13 repelling beads joined by 14 springs

Classical beads a to m move in a plane. Each of the springs ab, bc, bd, bg, de, df, dg, gh, gk, hi, hj, hk, kl, km has the energy r²/2, and each of the 78 pairs of beads adds 1/r, r being their distance. Springs can cross. Enclose the lowest energy E₀.

Bounds are rounded outwards (lower ones down, upper ones up), the best c down, and energies in other dimensions up. Unless stated otherwise, gaps come from the printed bounds.

For any w > 0, 1/r ≥ m(w) − wr²/2 with m = (3/2)w^(1/3), and equality at w = 1/r³. Giving each pair a weight w leaves Σ m(w) plus a quadratic form in the positions, with the matrix Ω = L − L(w), where L is the springs' graph Laplacian and L(w) that of the weights. So Ω ⪰ 0 proves E₀ ≥ Σ m(w).

Equal weights. The degrees are 1, 4, 1, 4, 1, 1, 4, 4, 1, 1, 4, 1, 1, and det(λ − L) = λ(λ − 1)⁴(λ² − 4λ + 1)(λ² − 6λ + 3)²(λ² − 8λ + 13). Its lowest nonzero root, 0.26795, must cover the eigenvalue 13w of L(w), so w = 0.02061 (rounded down) and E₀ ≥ 32.07.

Paths. There are 14, 24, 24, 16 pairs at graph distances D = 1, 2, 3, 4. Try w = c/D³. By Cauchy–Schwarz a pair's r² is at most D times the sum of r² along a shortest path, so it loads each spring there by c/D², shared equally among such paths. The loads, divided by c, are
bg dg gh gk: 1 + 4/4 + 8/9 + 8/16 = 3.3889
ab bc de df hi hj kl km: 1 + 3/4 + 4/9 + 4/16 = 2.4444
bd hk: 1 + 4/4 + 4/9 = 2.4444
Loads up to 1 keep Ω ⪰ 0, so c ≈ 0.2951. The unrounded c gives m ≈ 0.9986, 0.4993, 0.3329, 0.2497 and E₀ ≥ 37.94. Testing Ω directly allows c = 0.3541, for 40.32.

Free weights. E is convex in the Gram matrix of the beads, so its minimum in 12 dimensions is easy to find, and its unrounded distances give the best w, here rounded down.
pairs | D | r | w | m | r in 2D
ab bc de df hi hj kl km | 1 | 1.365 | 0.392 | 1.0978 | 1.34–1.39
bd hk | 1 | 1.375 | 0.384 | 1.0903 | 1.39
bg dg gh gk | 1 | 1.621 | 0.234 | 0.9243 | 1.65
ac ef ij lm | 2 | 1.758 | 0.184 | 0.8532 | 1.53
ad be bf cd hl hm ik jk | 2 | 2.447 | 0.0682 | 0.6128 | 2.25–2.72
ag cg eg fg gi gj gl gm | 2 | 2.746 | 0.0483 | 0.5463 | 2.57–3.03
bh bk dh dk | 2 | 3.093 | 0.0337 | 0.4845 | 2.99–3.30
ae af ce cf il im jl jm | 3 | 3.246 | 0.0292 | 0.4619 | 2.25–4.06
ah ak bi bj bl bm ch ck di dj dl dm eh ek fh fk | 3 | 4.051 | 0.015 | 0.3699 | 3.35–4.68
ai aj al am ci cj cl cm ei ej el em fi fj fl fm | 4 | 4.911 | 0.00844 | 0.3054 | 3.16–6.06
Ω has the diagonal 0.185, 2.334, 0.185, 2.334, 0.185, 0.185, 2.678, 2.334, 0.185, 0.185, 2.334, 0.185, 0.185, and exact elimination finds only the positive pivots 0.185, 0.340, 0.003, 1.85, 0.002, 0.002, 0.324, 1.49, 0.002, 0.002, 0.01, 0.0007. So E₀ ≥ 43.78. Weights of 14 digits (0.01 s) give 43.80, and with the best of 150 descents in 2D,
43.80 ≤ E₀ ≤ 44.40.

Relative to the upper bound, the gap is 28% with equal weights, 15% with paths, 9.2% with the best c and 1.4% with free weights. The relaxed optimum spans 7 dimensions (numerically), with Σx² = 44.8, 9.94, 9.94, 1.55, 1.55, 1.55, 1.55 along its principal axes. The trial has Σx² = 50.6, 23.5. Of the gap, from unrounded values, 1.2% is the quadratic form Ω, and the tangents lose 98.8%, led by the rows of ai (29.3%), ae (28.5%) and ah (15.4%). The best energies found in 1D (57.39) and in 3D (43.87) obey the same bound.